Kambe's coupling scheme for a Heisenberg magnet on the complete graph of five sites

Site i has spin sᵢ and spin vector Sᵢ (ħ = 1). Find the lowest eigenvalue E₀, and the fields h at which the magnetization jumps when −hΣᵢ Sᵢᶻ is added, for
  (a) H = 4S₁·S₂ + 4S₁·S₃ + 3S₁·S₄ + 3S₁·S₅ + 6S₂·S₃ + 3S₂·S₄ + 3S₂·S₅ + 3S₃·S₄ + 3S₃·S₅ + 5S₄·S₅, with all spins 1/2
  (b) H = 3S₁·S₂ + 3S₁·S₃ + S₁·S₄ + S₁·S₅ + 2S₂·S₃ + S₂·S₄ + S₂·S₅ + S₃·S₄ + S₃·S₅ + 6S₄·S₅, with all spins 1
  (c) H = −S₁·S₂ − S₁·S₃ + 3S₁·S₄ + 3S₁·S₅ + S₂·S₃ + 3S₂·S₄ + 3S₂·S₅ + 3S₃·S₄ + 3S₃·S₅ + 2S₄·S₅, with all spins 1/2
  (d) H = 3S₁·S₂ + 3S₁·S₃ + 3S₁·S₄ + 3S₁·S₅ − 2S₂·S₃ + 3S₂·S₄ + 3S₂·S₅ + 3S₃·S₄ + 3S₃·S₅ + 3S₄·S₅, with all spins 1/2

(a) Let A = S₂ + S₃, B = S₁ + A, C = S₄ + S₅, S = B + C. Then
  H = 6S₂·S₃ + 4S₁·A + 5S₄·S₅ + 3B·C = A² + (1/2)B² + C² + (3/2)S² − 39/4.
These squares commute, a group of spin p has the square p(p + 1), and only the triangle rule ties their spins. For each spin of each group, keep the least sum of the terms within it, with the spins of its two parts that reach it:
  For A, spin 0 gives 0; 1 gives 2
  For B, spin 1/2 from (1/2, 0) gives 3/8; 3/2 from (1/2, 1) gives 2 + 15/8 = 31/8
  For C, spin 0 gives 0; 1 gives 2
  For S, spin 1/2 from (1/2, 0) gives 3/8 + 9/8 = 3/2; 3/2 from (1/2, 1) gives 3/8 + 2 + 45/8 = 8; 5/2 from (3/2, 1) gives 31/8 + 2 + 105/8 = 19

So E₀ = 3/2 − 39/4 = −33/4, at total spin 1/2. Every square is at its own optimum. The slopes of the lower convex hull of the last line are the fields: the magnetization jumps to 3/2 at h = 13/2 and to 5/2 at h = 11.

(b) With the same groups,
  H = 2S₂·S₃ + 3S₁·A + 6S₄·S₅ + B·C = −(1/2)A² + B² + (5/2)C² + (1/2)S² − 19.
The least partial sums are
  For A, spin 0 gives 0; 1 gives −1; 2 gives −3
  For B, spin 0 from (1, 1) gives −1; 1 from (1, 2) gives −3 + 2 = −1; 2 from (1, 2) gives −3 + 6 = 3; 3 from (1, 2) gives −3 + 12 = 9
  For C, spin 0 gives 0; 1 gives 5; 2 gives 15
  For S, spin 0 from (0, 0) gives −1; 1 from (1, 0) gives −1 + 1 = 0; 2 from (2, 0) gives 3 + 3 = 6; 3 from (2, 1) gives 3 + 5 + 6 = 14; 4 from (3, 1) gives 9 + 5 + 10 = 24; 5 from (3, 2) gives 9 + 15 + 15 = 39

So E₀ = −1 − 19 = −20, at total spin 0. Minimizing each square separately would give −22, 10% too low. The magnetization jumps to 1 at h = 1, to 2 at h = 6, to 3 at h = 8, to 4 at h = 10 and to 5 at h = 15.

(c) With the same groups,
  H = S₂·S₃ − S₁·A + 2S₄·S₅ + 3B·C = A² − 2B² − (1/2)C² + (3/2)S² − 15/8.
The least partial sums are
  For A, spin 0 gives 0; 1 gives 2
  For B, spin 1/2 from (1/2, 0) gives −3/2; 3/2 from (1/2, 1) gives 2 − 15/2 = −11/2
  For C, spin 0 gives 0; 1 gives −1
  For S, spin 1/2 from (3/2, 1) gives −11/2 − 1 + 9/8 = −43/8; 3/2 from (3/2, 1) gives −11/2 − 1 + 45/8 = −7/8; 5/2 from (3/2, 1) gives −11/2 − 1 + 105/8 = 53/8

So E₀ = −43/8 − 15/8 = −29/4, at total spin 1/2. Minimizing each square separately would give −37/4, 28% too low. The magnetization jumps to 3/2 at h = 9/2 and to 5/2 at h = 15/2.

(d) With the same groups,
  H = −2S₂·S₃ + 3S₁·A + 3S₄·S₅ + 3B·C = −(5/2)A² + (3/2)S² − 15/8.
The least partial sums are
  For A, spin 0 gives 0; 1 gives −5
  For B, spin 1/2 from (1/2, 1) gives −5; 3/2 from (1/2, 1) gives −5
  For C, spin 0 gives 0; 1 gives 0
  For S, spin 1/2 from (1/2, 0) gives −5 + 9/8 = −31/8; 3/2 from (1/2, 1) gives −5 + 45/8 = 5/8; 5/2 from (3/2, 1) gives −5 + 105/8 = 65/8

So E₀ = −31/8 − 15/8 = −23/4, at total spin 1/2. Every square is at its own optimum. The magnetization jumps to 3/2 at h = 9/2 and to 5/2 at h = 15/2.